The best shape of cluster for the Hubbard model on the chain of face-sharing octahedra at n = 11/9

Spin-½ electrons move on an infinite one-dimensional lattice with sites A, B and C in each cell. Each cell's bonds, with the far end's cell offset in brackets, are of two types:
  α (in triangles): A–B, A–C, B–C, with t = 1
  β (between triangles): A–B(1), A–C(1), B–A(1), B–C(1), C–A(1), C–B(1), with t = 0.25
Each site has six bonds.

  H = −Σ_bonds t T_ij + Σ_sites U d_i,

with T_ij = Σ_σ (c†_iσ c_jσ + h.c.), n_i = n_i↑ + n_i↓ and d_i = n_i↑ n_i↓. Here U = 12. There are n = 11/9 electrons per site, or 11/3 per cell, and e is the ground-state energy per site.

Which of these clusters of four sites gives the highest lower bound on e? Sites are named by position, so B1 is site B of cell 1.
  (a) A0 B0 A1 B2
  (b) A0 A1 B1 A2
  (c) A0 A1 B1 B2
  (d) A0 B0 C1 A2
  (e) A0 A1 B1 C2
  (f) A0 B0 A1 B1
  (g) A0 B1 C1 A2
  (h) A0 B0 A1 C1
  (i) A0 B0 C0 A1

Bounds are rounded outwards (lower ones down, upper ones up). Gaps come from the printed numbers.

Averaging a ground state over the lattice's symmetries keeps its energy and gives equivalent terms equal means. All sites are equivalent. So if a cluster operator h has the same total coefficient, for each type of term, as one cell of H − μ Σ n_i, then 3e − (11/3)μ = ⟨h⟩, which is at least the lowest level λ of h over all sectors of particle number and Sᶻ. Each bound has its own best μ, and a cluster's means refer to a mixture of the lowest states of h with the right density. A cell has three α bonds and six β bonds, so with the sites numbered as listed, equal weights are:
cluster | bonds | shape | weight of a bond (α, β) | of a site
(a) | α 12, β 23 34 | path | 3, 3 | 3/4
(b) | α 23, β 13 34 | star | 3, 3 | 3/4
(c) | α 23, β 13 24 | path | 3, 3 | 3/4
(d) | α 12, β 13 23 34 | triangle, one dangling site | 3, 2 | 3/4
(e) | α 23, β 13 24 34 | triangle, one dangling site | 3, 2 | 3/4
(f) | α 12 34, β 14 23 | 4-ring | 3/2, 3 | 3/4
(g) | α 23, β 12 13 24 34 | two triangles | 3, 3/2 | 3/4
(h) | α 12 34, β 14 23 24 | two triangles | 3/2, 2 | 3/4
(i) | α 12 13 23, β 24 34 | two triangles | 1, 3 | 3/4

Upper bounds come from trial states. Uncorrelated sites, filled at random so as to minimize just the on-site terms, have energy 8/3. A Hartree–Fock state (local spins up to 0.39, a net spin of 0.39 per site) gives e ≤ 2.1304. Matrix-product states of bond dimension 16, 40 and 100 give e ≤ 2.1285, 2.1234 and 2.1227. A gap is the distance from a lower bound to 2.1227, relative to the energy 8/3 − 2.1227 ≈ 0.5440 gained over the uncorrelated sites.

Each bound is at its best μ. N lists the particle numbers in one optimal mixture, with uncertified probabilities.
cluster | equal weights | optimized weights | gap | N | seconds
(a) | 1.3286 | 1.4946 | 115% | 4 (0.11), 5 (0.89) | 0.1
(b) | 1.3781 | 1.5663 | 102% | 4 (0.11), 5 (0.89) | 0.1
(c) | 1.3663 | 1.5373 | 108% | 4 (0.11), 5 (0.89) | <0.1
(d) | 1.5025 | 1.7794 | 63% | 3 (0.01), 4 (0.17), 5 (0.75), 6 (0.07) | 0.1
(e) | 1.4899 | 1.7794 | 63% | 3 (0.01), 4 (0.13), 5 (0.82), 6 (0.04) | 0.1
(f) | 1.6947 | 1.6947 | 79% | 4 (0.11), 5 (0.89) | <0.1
(g) | 1.6119 | 1.8211 | 55% | 4 (0.11), 5 (0.89) | <0.1
(h) | 1.7779 | 1.8012 | 59% | 4 (0.11), 5 (0.89) | <0.1
(i) | 1.9168 | 1.9446 | 33% | 4 (0.11), 5 (0.89) | <0.1

Cluster (i) is best either way. Here a cluster with more bonds always gives the better optimized bound. Reweighting helps (e) most, by 0.2895.

The weights of (a), at μ = 10.57, round to
  h = −3 T_12 − 1.15 T_23 − 0.35 T_34 + 13.35 d_1 + 17.76 d_2 + 4.32 d_3 + 0.57 d_4 − 12.12 n_1 − 15.96 n_2 − 3.19 n_3 − 0.44 n_4.
With 0, 1, 2, … electrons the lowest levels are about 0.00, −17.67, −30.26, −33.59, −34.275, −34.272, −34.02, −32.16, −27.42. The proved minimum gives e ≥ [−34.2748 + 10.57 × 11/3]/3 ≥ 1.4939. A separate certificate, not shown, has less rounded coefficients, and its own minimum over all particle numbers gives 1.4946.

The weights of (g), at μ = 11.08, round to
  h = −3 T_23 − 1.5(T_12 + T_13 + T_24 + T_34)/4 + 1.29(d_1 + d_4)/2 + 34.71(d_2 + d_3)/2 − 1.29(n_1 + n_4)/2 − 31.95(n_2 + n_3)/2.
The levels are about 0.00, −19.01, −33.88, −34.53, −35.160, −35.166, −35.154, −34.86, −30.48. The proved minimum gives e ≥ [−35.1658 + 11.08 × 11/3]/3 ≥ 1.8202. A separate certificate with less rounded coefficients gives 1.8211.

For (i), at μ = 10.23, h is the sum over rows of the coefficient times the average of the operators.
operators | equal share | mean at equal shares (uncertified) | optimized coefficient, rounded
T_ij on α bonds, total −3:
  T_12, T_13 | 2/3 | 0.64 | −1.4
  T_23 | 1/3 | 0.50 | −1.6
d_i, total 36:
  d_1 | 1/4 | 0.25 | 5.22
  d_2, d_3 | 1/2 | 0.26 | 24.93
  d_4 | 1/4 | 0.16 | 5.85
n_i, total −30.69:
  n_1 | 1/4 | 1.24 | −4.51
  n_2, n_3 | 1/2 | 1.25 | −21.11
  n_4 | 1/4 | 1.15 | −5.07
The terms that leave no choice add −1.5(T_24 + T_34)/2.
The levels are about 0.00, −12.43, −22.48, −27.35, −31.676, −31.676, −30.89, −28.89, −25.38. The proved minimum gives e ≥ [−31.6761 + 10.23 × 11/3]/3 ≥ 1.9446. Equal weights let ⟨T_12⟩ exceed ⟨T_23⟩ by 0.14, and the optimum brings both to about 0.55.

The gap 0.1781 of (i) splits among the terms of H by the difference of their uncertified means:
term | coefficient per site | mean in the bound | in the best trial state | part of the gap
T_ij on α bonds | −1 | 0.5450 | 0.5345 | 0.011
T_ij on β bonds | −0.5 | 0.5520 | 0.1383 | 0.207
d_i | 12 | 0.2305 | 0.2272 | −0.040

Two shapes can share H, each adding its own λ. Pairing (i) with (g) gives 1.9447 and with (h) 1.9447, and pairing it with (a), (b), (c), (d), (e) or (f) gains nothing at this precision.

Result: 1.9447 ≤ e ≤ 2.1227, a gap of 33%. The lower bound comes from pairing (i) with (g), by a separate certificate that is not shown. The best mean-field energy found, 2.1304, is too high by 0.0077 to 0.1857.

With U tripled, the optimized bounds become (a) 7.1396, (b) 7.1746, (c) 7.1591, (d) 7.2612, (e) 7.2513, (f) 7.2711, (g) 7.3068, (h) 7.3032 and (i) 7.3223, so the lead is unchanged.